The mixture A₆B₂ in a one-dimensional trap, with contact forces

Six bosons A of mass 6 and two bosons B of mass 1 move in ℝ, each with p²/2m + ½mx² (ħ = ω = 1). A pair at distance r has V = −0.5δ(r) for AA, V = −0.5δ(r) for AB and V = 0.5δ(r) for BB. E is the ground-state energy.

Bounds, including those on the pairs' levels, are rounded outwards (lower ones down, upper ones up). The gap and its percentage come from the printed numbers.

The total mass is 36 + 2 = 38. Post's identity makes H − 1/2 a sum of pair terms ½wp² + ½kr² + V, with k = mm′/38 and w = (m + m′)²/(38mm′). For gδ(r) the lowest level is η√(wk), where 2Γ(¾ − η/2)/Γ(¼ − η/2) = −γ and γ = g/(w³k)^¼.
pair | number | k | w | √(wk) | γ | η | level ≥
AA | 15 | 18/19 | 2/19 | 0.31579 | −2.742414 | −3.72808 | −1.1773
AB | 12 | 3/19 | 49/228 | 0.18421 | −2.51294 | −3.11931 | −0.5747
BB | 1 | 1/38 | 2/19 | 0.05263 | 6.718 | 1.3435 | 0.0707
So E ≥ 0.5 − 15 × 1.1773 − 12 × 0.5747 + 0.0707 = −23.9852.

The internal kinetic energy of A₆ and B₂ can be reshared, since any normalized mix of pᵢ − P/N, pⱼ − P′/N′ and two species' relative momentum is conjugate to r, with P and P′ their total momenta. A share s from N bosons of total mass M gives like pairs w = 4s/M, and n unlike pairs √w = Σ√(s(N − 1)²/Mn) + √((M + M′)²/38MM′n). A gives 0.96 (was 18/19) to AA and 0.04 (was 1/19) to AB; B gives 0.997 (was 18/19) to AB and 0.003 (was 1/19) to BB (40 ms to optimize).
pair | w, rounded down | √(wk) | γ | η | level ≥
AA | 0.96 × 1/9 ≥ 0.10666 | 0.31788 | −2.715433 | −3.65384 | −1.1615
AB | [√(0.04 × 25/432) + √(0.997 × 1/24) + √(19/432)]² ≥ 0.21311 | 0.18344 | −2.528863 | −3.15990 | −0.5797
BB | 0.003 × 2 ≥ 0.0060000 | 0.01257 | 57.58 | 1.4805 | 0.0186
Now E ≥ 0.5 − 15 × 1.1615 − 12 × 0.5797 + 0.0186 = −23.8603.

From above take exp(−½Σar²), with a = 9 for AA, 1.2 for AB and −0.15 for BB. A pair has ⟨r²⟩ = (1/2)R and ⟨δ⟩ = 1/√(πR), where R is its resistance in a network of conductances a. Modes within A have stiffness 6 × 9 + 2 × 1.2 = 56.4 and within B have stiffness 6 × 1.2 − 2 × 0.15 = 6.9. Energies are rounded up.
pair | R | (1/4)a(1/m + 1/m′) | (1/4)kR | ⟨V⟩ | all such pairs
AA | 2/56.4 ≈ 0.03546 | 0.7500 | 0.0084 | −1.4980 | −11.0940
AB | (5/6)/56.4 + (1/2)/6.9 + 1/14.40 ≈ 0.1567 | 0.3500 | 0.0062 | −0.7126 | −4.2768
BB | 2/6.9 ≈ 0.2899 | −0.0750 | 0.0020 | 0.5240 | 0.4510
With the centre of mass, E ≤ −14.4198.

So −23.8603 ≤ E ≤ −14.4198. The gap 9.4405 is 30% of the trial state's Σ|⟨V⟩| = 31.5, and resharing gained little. Gaussians of the unrounded widths overshoot the reshared levels by totals of 6.3578 for AA, 2.5600 for AB and 0.5126 for BB, leaving 0.0101 for the trial state's extra kinetic energy and rounding. Attraction wins, as E is below the free 4. Without the trap this state has internal energy −15.122 or less, so some of the atoms bind by themselves.

Changing only AB gives:
V for AB | A's share to AB | Post | reshared | upper
0.5δ(r) | 0.001 | −14.560 | −13.801 | −6.419
−0.25δ(r) | 0.006 | −18.572 | −18.080 | −10.932
−δ(r) | 0.177 | −44.987 | −42.472 | −25.896